Bounds on the spin states of two spin-1/2 ions joined by a ligand at 95°

The cluster has four orbitals and six electrons, with model parameters in eV:
- ions A and B: orbital d₁ at ε = −2; U = 4
- ligand L: orbitals x and y at ε = −8; U = 4, J = 0.8
Each atom has Σ εᵢnᵢ + U Σ nᵢ↑nᵢ↓, plus Kanamori's (U − 5J/2)nᵢnⱼ − 2J Sᵢ·Sⱼ + J(c†ᵢ↑c†ᵢ↓cⱼ↓cⱼ↑ + h.c.) for each pair of its orbitals. The hopping −t Σσ (c†ᵢσ cⱼσ + h.c.) has t = 0.74 for A(d₁)–L(x); t = −0.74 for B(d₁)–L(x); t = 0.68 for A(d₁)–L(y) and B(d₁)–L(y); t = −0.1 for A(d₁)–B(d₁).

E(S) is this finite model's lowest energy with total spin S, measured from −20 eV, the rounded minimum without hopping. Which spin is lowest, and how much of the Hilbert space does a proof need?

Bounds are rounded outwards (lower ones down, upper ones up, after a tiny safety margin that can shift even round values). Differences and percentages come from the printed numbers.

Write n(s) for an atom with n electrons and spin s. The atomic multiplets used below are
- A and B: 0(0) at 0; 1(1/2) at −2; 2(0) at 0
- L: 2(1) at −14.4; 2(0) at −12.8 and −11.2; 3(1/2) at −16; 4(0) at −16

Sort the states of spin S into classes by the multiplet on each atom, merging classes that differ by a symmetry of the bond pattern. If a state's parts have lengths xₖ, then ⟨H⟩ ≥ Σ fₖxₖ² − 2Σ τₖₗxₖxₗ, where fₖ is class k's atomic energy and τₖₗ, for l < k, is the norm of the hopping between two classes. So this comparison matrix's lowest eigenvalue bounds E(S) from below. The matrix has five classes for S = 0 and three classes for S = 1. Hopping within a class lowers f by the amount shown.

class | A L B | f | τ to earlier rows, S = 0 | τ to earlier rows, S = 1 | x² at the bound, S = 1 | true weight
1 | 1(1/2) 4(0) 1(1/2) | 0 | – | – | 0.735 | 0.745
2 | 2(0) 3(1/2) 1(1/2) | 2 | 1.42 to 1, 0.100 within | 1.42 to 1, 0.100 within | 0.253 | 0.243
3 | 2(0) 4(0) 0(0) | 4 | 0.200 to 1, 1.42 to 2 | no such state | – | –
4 | 2(0) 2(1) 2(0) | 5.6 | no such state | 1.42 to 2 | 0.012 | 0.012
5 | 2(0) 2(0) 2(0) | 7.2 | 1.42 to 2 | no such state | – | –
6 | 2(0) 2(0) 2(0) | 8.8 | 1.42 to 2 | no such state | – | –

With their entries unrounded, the matrices' lowest eigenvalues are at least −1.0485 and −0.8346. Next, keep all states below a cut in f. Alone they give an upper bound. Keeping their coupling to the rest, whose own block is replaced by floors from its comparison matrix, gives a lower bound. For S = 1 the cuts keep 1, 5 and 6 of 6 states. The last row is a verified diagonalization, and the others took 0.05 s in all.

method | E(0) | E(1)
classes by charge alone | ≥ −0.993 | ≥ −0.835
classes by multiplet | ≥ −1.049 | ≥ −0.835
cut at 1 eV | [−1.049, 0.001] | [−0.835, 0.001]
cut at 3 eV | [−0.799, −0.736] | [−0.812, −0.740]
cut at 6 eV | [−0.799, −0.742] | [−0.812, −0.811]
all states | [−0.7984, −0.7983] | [−0.8118, −0.8117]

For S = 1 the multiplet bound misses the last row's upper end by 0.0229 eV, or 2.8% of |E(1)|, which measures the gain from hopping. Making the true state's couplings between classes all negative changes nothing, so the slack comes from its parts not attaining the norms and floors. Finer classes needn't help: for S = 0, splitting the charge classes by multiplet lowers the bound. The ground state is a triplet, and the singlet is 13.3 to 13.5 meV higher. Given its upper bound, the rows down to the cut at 3 eV already exclude the other spin shown. Comparing the bounds by multiplet with each other would wrongly favour S = 0.

With every hopping scaled, the bound by multiplet and a numerical eigenvector give these brackets.

factor | E(0) | E(1) | width/|E(1)|
0.25 | [−0.0661, −0.0622] | [−0.06265, −0.06196] | 1.1%
0.5 | [−0.270, −0.234] | [−0.2401, −0.2354] | 2.0%
1.5 | [−2.143, −1.523] | [−1.608, −1.559] | 3.1%
2 | [−3.388, −2.334] | [−2.472, −2.395] | 3.2%